The saturation field of the ionic Hubbard model on the diamond chain

Spin-½ electrons move on an infinite one-dimensional lattice with sites A, B and C in each cell. Each cell's bonds, with the far end's cell offset in brackets, are A–B, A–C, B–A(1), C–A(1). Coordination numbers are 4 for A, and 2 for B and C.

  H = −Σ_bonds t T_ij + Σ_sites [(U/2) q_i² + ε q_i],

with T_ij = Σ_σ (c†_iσ c_jσ + h.c.) and q_i = n_i − 1. Here t = 1 and U = 1; ε = 0.5 on A; ε = −0.5 on B and C. There is n = 1 electron per site. A field adds −ω times the total Sᶻ. What is the least ω = ω_c at which the state with all spins up is a ground state?

Bounds are rounded outwards (lower ones down, upper ones up), and Lanczos's values of Δ up. Percentages come from the printed bounds.

A lower bound on ω_c. The polarized state cannot hop, and is an eigenstate of H with energy 0 per site. If one flipped spin changes H by Δ, a dilute gas of them wins for ω < −Δ. Apply 2 S⁻_A − S⁻_B − S⁻_C, summed over the cells R with phase exp(ikR) at k = 0. Lanczos's recursion from this state has the diagonal elements 0, 1, 1, 1, 1 and squared couplings 12, 13, 64/13, 157/13. Two vectors give Δ = 0.5 − √(0.25 + 12) ≤ −3.0000, and further ones −4.2733, −4.4955 and −4.6464.
A larger basis has every configuration, up to translation, that H reaches in a few steps from a flip within one site. With 113 of them, the lowest Δ is about −4.789 at k = 0, −4.742 at π/6, −4.602 at π/3, −4.372 at π/2, −4.056 at 2π/3, −3.663 at 5π/6 and −3.241 at π. At k = 0 the proved bounds are:
steps | configurations | ω_c is at least
1 | 11 | 3.1064
2 | 23 | 4.2733
3 | 31 | 4.5325
4 | 41 | 4.6464
6 | 59 | 4.7371
9 | 85 | 4.7771
12 | 113 | 4.7890
The flip can also fall apart. A hole at k = 0 changes H by at most −2.3722, and a distant down electron at k = 0 by at most −2.3722, so ω_c ≥ 4.7444, which is no better.

An upper bound. Spread the terms of one cell of H − ωSᶻ − μ Σ q_i over equivalent places in a cluster operator h. The whole is then a positive sum of symmetric copies of h, so if all spins up is lowest in each, it is an exact ground state. The table has the least ω for which this was proved, with each type of term's total shared equally and with the shares optimized. The equivalent sites are B ~ C. Sites are named by position, so B1 is site B of cell 1.
row | sites | bonds | equal weights | optimized | excess over 4.789 | seconds
(a) | A0 B0 | 1 | 5.231 | 5.231 | 9.2% | <0.1
(b) | A0 B0 C0 | 2 | 5.138 | 5.138 | 7.3% | <0.1
(c) | A0 B0 A1 | 2 | 5.041 | 5.041 | 5.3% | <0.1
(d) | A0 B0 C0 A1 | 4 | 5.003 | 5.003 | 4.5% | 0.1
(e) | A0 B0 C0 A1 B1 | 5 | 5.255 | 4.975 | 3.9% | 0.3
(f) | A0 B0 C0 A1 B1 C1 | 6 | 5.431 | 4.952 | 3.4% | 0.8
(g) | A0 B0 C0 A1 B1 C1 A2 | 8 | 5.300 | 4.911 | 2.5% | 2

Row (a), with sites numbered from 1 as listed, has bonds 12. At ω = 5.24 and μ = −0.243, take
  h = −4 T_12 + 0.5 q_1² + q_2² + 0.743 q_1 − 0.514 q_2 − 5.24 Sᶻ_1 − 10.48 Sᶻ_2.
All spins up has −7.86. With Sᶻ lower by ½, 1, 3/2, … the lowest levels exceed that by about 0.006, 0.01, 8.31, 15.72. So ω_c ≤ 5.24. The table's 5.231 has a separate certificate, not shown, with less rounded coefficients.

Row (b) has bonds 12 13. At ω = 5.14 and μ = 0, take
  h = −4(T_12 + T_13)/2 + 0.5 q_1² + (q_2² + q_3²)/2 + 0.5 q_1 − (q_2 + q_3)/2 − 5.14 Sᶻ_1 − 10.28(Sᶻ_2 + Sᶻ_3)/2.
All spins up has −7.71. The levels exceed that by about 0.20, 0.002, 2.37, 5.14, 10.48, 15.42. So ω_c ≤ 5.14. The table's 5.138 has a separate certificate.

Row (d) has bonds 12 13 24 34. At ω = 5.01 and μ = −0.129, take
  h = −4(T_12 + T_13 + T_24 + T_34)/4 + 0.5(q_1² + q_4²)/2 + (q_2² + q_3²)/2 + 0.629(q_1 + q_4)/2 − 0.742(q_2 + q_3)/2 − 5.01(Sᶻ_1 + Sᶻ_4)/2 − 10.02(Sᶻ_2 + Sᶻ_3)/2.
All spins up has −7.515. The levels exceed that by about 0.002, 0.005, 1.05, 2.43, 4.93, 7.58, 11.33, 15.03. So ω_c ≤ 5.01. The table's 5.003 has a separate certificate.

Row (e) has bonds 12 13 24 34 45. At ω = 4.98 and μ = −0.109, take
  h = −1.375(T_12 + T_13)/2 − 2.171(T_24 + T_34)/2 − 0.454 T_45 + 0.127 q_1² + 0.373 q_4² + 0.945(q_2² + q_3²)/2 + 0.055 q_5² + 0.224 q_1 + 0.385 q_4 − 0.736(q_2 + q_3)/2 − 0.046 q_5 − 1.712 Sᶻ_1 − 3.268 Sᶻ_4 − 8.826(Sᶻ_2 + Sᶻ_3)/2 − 1.134 Sᶻ_5.
All spins up has −7.47. The levels exceed that by about 0.002, 0.003, 0.53, 1.02, 2.16, 3.50, 5.67, 7.99, 11.55, 14.94. So ω_c ≤ 4.98. The table's 4.975 has a separate certificate.

Row (g) is best, and equal weights reach only 5.003. Result: 4.789 ≤ ω_c ≤ 4.911. So no larger complex can lie more than 0.122 per flip below the best of the trial states. The upper bound comes from row (g), by a separate certificate that is not shown.